Particular solutions in a convex pentagon

The vertices are A(0, 0), B(2, 0), C(8, 1), D(2, 4) and E(0, 2), anticlockwise. Enclose the lowest eigenvalues of the continuum −∇² with hard walls.

Bounds are rounded outwards (lower ones down, upper ones up), and the relative error ε is rounded up.

In polar coordinates about a corner, with θ = 0 on the next side and continuous across the polygon, write [ν] = J_ν(1.16r) sin νθ. If ν is a multiple of 180°/angle, this vanishes on both adjacent sides. The sum u of the terms below solves −∇²u = 1.16²u exactly, and is fitted to be small on the walls. Every fit starts from an accurate finite-element estimate of the level.

corner | angle | terms | r, θ at (2.5, 2) | value there
A | 90° | −3.49[2] + 0.06[4] | 3.202, 38.7° | −1.444
B | 170.54° | 1.51[1.055] + 0.16[2.111] − 1.77[3.166] + 2.22[4.222] − 0.81[5.277] | 2.062, 66.5° | 0.840
C | 36.03° | −0.37[4.996] | 5.590, 16.3° | −0.137
D | 108.43° | 1.95[1.660] − 0.15[3.320] + 0.7[4.980] | 2.062, 59.0° | 0.963
E | 135° | 1.25[4/3] − 0.89[8/3] − 1[4] − 0.42[16/3] | 2.500, 90.0° | 0.781

side | u at its midpoint, corner by corner | proved bound on its size along the side
AB | −0.0059 − 0.0336 + 0.0360 = −0.0035 | 0.0041
BC | 0.1510 + 0.0049 − 0.1568 = −0.0009 | 0.0099
CD | 0.8717 − 0.3751 − 0.5029 = −0.0063 | 0.0083
DE | −0.9217 + 0.9425 − 0.0236 = −0.0028 | 0.0060
EA | −0.2070 + 0.0323 + 0.1725 = −0.0022 | 0.0060

On the disc of radius 1.55 about (2.5, 2), the angular mean of u is 1.003 J₀(1.16r), whose square integrates to 1.003²π×1.55²(J₀² + J₁²), with J₀ = 0.341 and J₁ = 0.581 at the rim. So ‖u‖ ≥ 1.85. Then ε = (wall maximum)√area/‖u‖ ≤ 0.0099√18/1.85 ≤ 0.023, and Moler–Payne puts a level between 1.16²/(1 ± ε), in [1.315, 1.378]. It is λ₁, since finite elements prove λ₂ ≥ 2.54. Longer sums, with the wavenumber refitted, give:

terms | relative error ε | lower | upper | time
16 | 0.0065 | 1.328 | 1.347 | 0.1 s
24 | 0.00065 | 1.3364 | 1.3383 | 0.1 s
32 | 5.8×10⁻⁵ | 1.33728 | 1.33745 | 0.2 s
40 | 1.3×10⁻⁶ | 1.3373639 | 1.3373675 | 0.2 s
48 | 5.3×10⁻⁸ | 1.33736566 | 1.33736581 | 0.3 s

With one corner left out and all 32 terms placed at the others, ε is 0.021 without E (ν = 4/3), 0.018 without B (ν = 1.055), 0.0081 without D (ν = 1.660), 0.00013 without A (ν = 2) and 8.1×10⁻⁵ without C (ν = 4.996).

Higher levels are enclosed in the same way, and numbered by finite-element bounds on their neighbours.

level | the one before ≤ | the next ≥ | ε, 48 terms | enclosure
2 | 1.34 | 3.66 | 2.2×10⁻⁷ | 2.5678203 to 2.5678215
3 | 2.57 | 4.23 | 9.0×10⁻⁷ | 3.7064844 to 3.7064912
4 | 3.71 | 5.50 | 2.4×10⁻⁶ | 4.289993 to 4.290014